A strict-correlation bound on the ground state of three electrons hopping on 9 sites of a square lattice

A finite lattice model has three spin-polarized electrons, at most one per site. The sites are A (0,0), B (1,0), C (0,1), D (1,1), E (2,1), F (1,2), G (2,2), H (3,2), J (1,3):

  A B
  C D E
    F G H
    J

The Coulomb pair energy 60/r is rounded to w = 60, 42, 30, 27, 21, 20, 19, 17 at squared distances r² = 1, 2, 4, 5, 8, 9, 10, 13. An attraction −w to each of E and G (−90 on the site itself) gives the rounded site energies v = A −48, B −69, C −57, D −102, E −150, F −102, G −150, H −102, J −69. With n_i counting the particles on site i, the Hamiltonian is Ĥ = T + Σ v_i n_i + W, where W is the total repulsion and T hops with amplitude −t = −3 along the bonds AB, AC, BD, CD, DE, DF, EG, FG, FJ, GH. E₀ is its lowest eigenvalue.

Bounds are rounded outwards (lower ones down, upper ones up). Gaps come from the printed numbers.

The pair energies are
   B  C  D  E  F  G  H  J
A 60 60 42 27 27 21 17 19
B    42 60 42 30 27 21 20
C       60 30 42 27 19 27
D          60 60 42 27 30
E             42 60 42 27
F                60 30 60
G                   60 42
H                      27

Upper bounds. Without hopping, a best configuration (list of occupied sites) is AEG, with repulsion 27 + 21 + 60 = 108 and site energy −348, so E₀ ≤ −240. A trial vector from diagonalizing 84 states gives E₀ ≤ −247.60, with ⟨n⟩ = A 0.11, B 0.15, C 0.14, D 0.29, E 1.00, F 0.26, G 0.88, H 0.13, J 0.04. Gaps are relative to the 7.60 that hopping gains.

Lower bounds. For any potential u, Ĥ = (T + Σ (v_i + u_i) n_i) + (W − Σ u_i n_i). The first part describes free fermions, and is at least the sum of its lowest filled levels, which are rounded down here. The second is classical, and is at least its minimum over the 84 configurations.
1. Take u = 0. The filled levels sum to −153.28 − 147.29 − 105.17 = −405.74. The classical minimum is 63, at AHJ. So E₀ ≥ −342.74 (gap 1252%).
2. Take u = −v, which leaves bare hopping. The filled levels sum to −7.66 − 4.94 − 2.34 = −14.94. The classical minimum is 108 − 348 = −240, at AEG (tied with BEG, CEG, DEG, EFG, EFH, EGH and EGJ). So E₀ ≥ −254.94 (gap 97%).
3. Take the mean field of the trial occupations, Σ_{j≠i} w_ij ⟨n_j⟩, rounded and shifted: u = (0, 22, 14, 54, 16, 47, 22, 34, 16). The filled levels sum to −135.37 − 127.01 − 67.86 = −330.24. The classical minimum is 81 − 103 = −22, at BFH. So E₀ ≥ −352.24 (gap 1377%).
4. Maximize over u, which is Kohn–Sham theory with the strictly correlated functional, and round: u = (0, 21, 9, 54, 81, 51, 93, 48, 21). The filled levels sum to −70.21 − 59.11 − 54.80 = −184.12. The classical minimum is 108 − 174 = −66, at AEG (tied with BEG, CEG, DEG, DGH, EFH and EGJ). So E₀ ≥ −250.12 (gap 33%).

Before u is rounded, mixtures of the free ground states and of the classical minima share one density, A 0.10, B 0.13, C 0.13, D 0.26, E 0.98, F 0.33, G 0.67, H 0.35, J 0.05 (uncertified). The determinant of the filled levels is itself a trial state, with energy at most −244.0. The gap of 2.52 has two sources: the trial vector lies 1.34 above step 4's sum of levels and 1.18 above its classical minimum. Eight of the vector's likeliest configurations are
configuration | repulsion W | Σu | W − Σu above its minimum | probability
DEG | 60 + 42 + 60 = 162 | 228 | 0 | 0.268
EFG | 42 + 60 + 60 = 162 | 225 | 3 | 0.168
BEG | 42 + 27 + 60 = 129 | 195 | 0 | 0.141
CEG | 30 + 27 + 60 = 117 | 183 | 0 | 0.139
AEG | 27 + 21 + 60 = 108 | 174 | 0 | 0.109
EFH | 42 + 42 + 30 = 114 | 180 | 0 | 0.088
EGJ | 60 + 27 + 42 = 129 | 195 | 0 | 0.040
DEH | 60 + 27 + 42 = 129 | 183 | 12 | 0.015

Changing the hopping, with u optimized anew and each gap relative to that hopping's gain:
t | E₀ ≥, with u = 0 | E₀ ≥, best u | E₀ ≤ | gap
1 | −340.1 | −243.30 | −242.35 | 40%
3 | −342.8 | −250.12 | −247.60 | 33%
10 | −356.4 | −275.02 | −269.97 | 17%
30 | −420.2 | −356.68 | −349.16 | 6.9%
100 | −735.3 | −695.04 | −685.28 | 2.2%